Barta's rule for the t–J model on a strip of three triangles

The bonds ⟨ij⟩ are 1–2, 1–3, 2–3, 2–4, 3–4, 3–5, 4–5. N electrons, at most one to a site, hop with amplitude −t and interact by Σ J(Sᵢ·Sⱼ − nᵢnⱼ/4). Does Barta's rule, that E₀ ≥ min Hψ/ψ for positive ψ, apply to the lowest level E₀ of the sector named? Enclose that level.
  (a) N = 2; t = −2 on 1–2, 2–4, 4–5 and −1 elsewhere; J = 2 on 2–4, 4 on 2–3, 3–4 and 6 elsewhere; Sᶻ = 0; odd under the site swap (1 5)(2 4) and odd under ↑ ↔ ↓
  (b) N = 2; t = −1; J = 4; Sᶻ = 0; odd under the site swap (1 5)(2 4) and odd under ↑ ↔ ↓
  (c) N = 2; t = −1; J = 6; Sᶻ = 0; odd under the site swap (1 5)(2 4) and odd under ↑ ↔ ↓

Bounds are rounded outwards (lower ones down, upper ones up). Percentages come from the rounded numbers as printed.

(a) Label an empty site 0, and order the creation operators by site, ↑ before ↓. A symmetry relabels them, and reordering gives a sign. The amplitudes (with their weights) are ψ₁ on ↑↓000 (4), ψ₂ on ↑0↓00 (4), ψ₃ on ↑00↓0 (4), ψ₄ on 0↑↓00 (4). Configurations unrelated to these vanish in this sector. The weight w counts the configurations that share an amplitude, up to a sign. H is symmetric for the squared norm Σ wψ², and ⟨H⟩ = Σ wψ(Hψ)/Σ wψ². Now
  (Hψ)₁ = −6ψ₁ + ψ₂ + 2ψ₃ + ψ₄
  (Hψ)₂ = ψ₁ − 6ψ₂ + ψ₃ + 2ψ₄
  (Hψ)₃ = 2ψ₁ + ψ₂ − ψ₄
  (Hψ)₄ = ψ₁ + 2ψ₂ − ψ₃ − 6ψ₄
The rule needs every off-diagonal element of H to be negative or zero. Around ψ₂ → ψ₁ → ψ₃ → ψ₂ the elements are 1, 2, 1. An odd number are positive, and changing the signs of amplitudes keeps the elements' product. So they cannot all be made negative, and the rule does not apply.

For an upper bound, ψ = (−2, −5, 2, 6) has Hψ = (17, 42, −15, −50) and ⟨H⟩ = (−136 − 840 − 120 − 1200)/(16 + 100 + 16 + 144) = −574/69 ≤ −8.3188. Yet (2, 2, 2, 1) goes to (−5, −6, 5, −2), from which the rule would give the false E₀ ≥ −3.

Making every off-diagonal element negative can only lower E₀, as replacing ψ by |ψ| shows, and then the rule holds. That matrix maps (6, 7, 3, 7) to (−56, −65, −26, −65), so E₀ ≥ −28/3 ≥ −9.3334. Completing squares keeps the signs:
  ⟨ψ|H + 17/2|ψ⟩ = (2/5)(5ψ₁ + 2ψ₂ + 4ψ₃ + 2ψ₄)² + (2/105)(21ψ₂ + 2ψ₃ + 16ψ₄)² + (2/777)(−82ψ₃ + 37ψ₄)² + (378/37)ψ₃² ≥ 0,
so E₀ ≥ −17/2.

Hence −8.5 ≤ E₀ ≤ −8.3188, a gap of 3.4% of the trial energy's depth below the best unsymmetrized configuration (at −3). Numerically (uncertified) E₀ ≈ −8.3239, so the lower bound has 97% of the slack.

(b) Now
  (Hψ)₁ = −4ψ₁ + ψ₂ + ψ₃ + ψ₄
  (Hψ)₂ = ψ₁ − 4ψ₂ + ψ₃ + ψ₄
  (Hψ)₃ = ψ₁ + ψ₂ − ψ₄
  (Hψ)₄ = ψ₁ + ψ₂ − ψ₃ − 5ψ₄
Around ψ₂ → ψ₁ → ψ₃ → ψ₂ the elements are 1, 1, 1, so again the rule does not apply.

For an upper bound, ψ = (−3, −3, 2, 7) has Hψ = (18, 18, −13, −43) and ⟨H⟩ = (−216 − 216 − 104 − 1204)/(36 + 36 + 16 + 196) = −435/71 ≤ −6.1267. Yet (2, 2, 1, 1) goes to (−4, −4, 3, −2), from which the rule would give the false E₀ ≥ −2.

With its off-diagonal elements made negative, H maps (6, 6, 3, 8) to (−41, −41, −20, −55), so E₀ ≥ −55/8 = −6.875. Better,
  ⟨ψ|H + 31/5|ψ⟩ = (2/15)(5ψ₁ + 5ψ₂ − 5ψ₃ + 6ψ₄)² + (2/615)(41ψ₁ + 5ψ₂ + 55ψ₃)² + (12/4715)(46ψ₂ + 55ψ₃)² + (452/115)ψ₃² ≥ 0,
so E₀ ≥ −31/5.

Hence −6.2 ≤ E₀ ≤ −6.1267, a gap of 1.8% of the trial energy's depth below the best unsymmetrized configuration (at −2). Numerically E₀ ≈ −6.1287, so the lower bound has 97% of the slack.

(c) Now
  (Hψ)₁ = −6ψ₁ + ψ₂ + ψ₃ + ψ₄
  (Hψ)₂ = ψ₁ − 6ψ₂ + ψ₃ + ψ₄
  (Hψ)₃ = ψ₁ + ψ₂ − ψ₄
  (Hψ)₄ = ψ₁ + ψ₂ − ψ₃ − 7ψ₄
Around ψ₂ → ψ₁ → ψ₃ → ψ₂ the elements are 1, 1, 1, so again the rule does not apply.

For an upper bound, ψ = (−2, −2, 1, 5) has Hψ = (16, 16, −9, −40) and ⟨H⟩ = (−128 − 128 − 36 − 800)/(16 + 16 + 4 + 100) = −273/34 ≤ −8.0294. Yet (2, 2, 1, 1) goes to (−8, −8, 3, −4), from which the rule would give the false E₀ ≥ −4.

With its off-diagonal elements made negative, H maps (5, 5, 2, 7) to (−44, −44, −17, −61), so E₀ ≥ −44/5 = −8.8. Better,
  ⟨ψ|H + 41/5|ψ⟩ = (2/15)(5ψ₁ + 5ψ₂ − 5ψ₃ + 6ψ₄)² + (2/615)(41ψ₁ + 5ψ₂ + 55ψ₃)² + (12/4715)(46ψ₂ + 55ψ₃)² + (1372/115)ψ₃² ≥ 0,
so E₀ ≥ −41/5.

Hence −8.2 ≤ E₀ ≤ −8.0294, a gap of 3.4% of the trial energy's depth below the best unsymmetrized configuration (at −3). Numerically E₀ ≈ −8.0329, so the lower bound has 98% of the slack.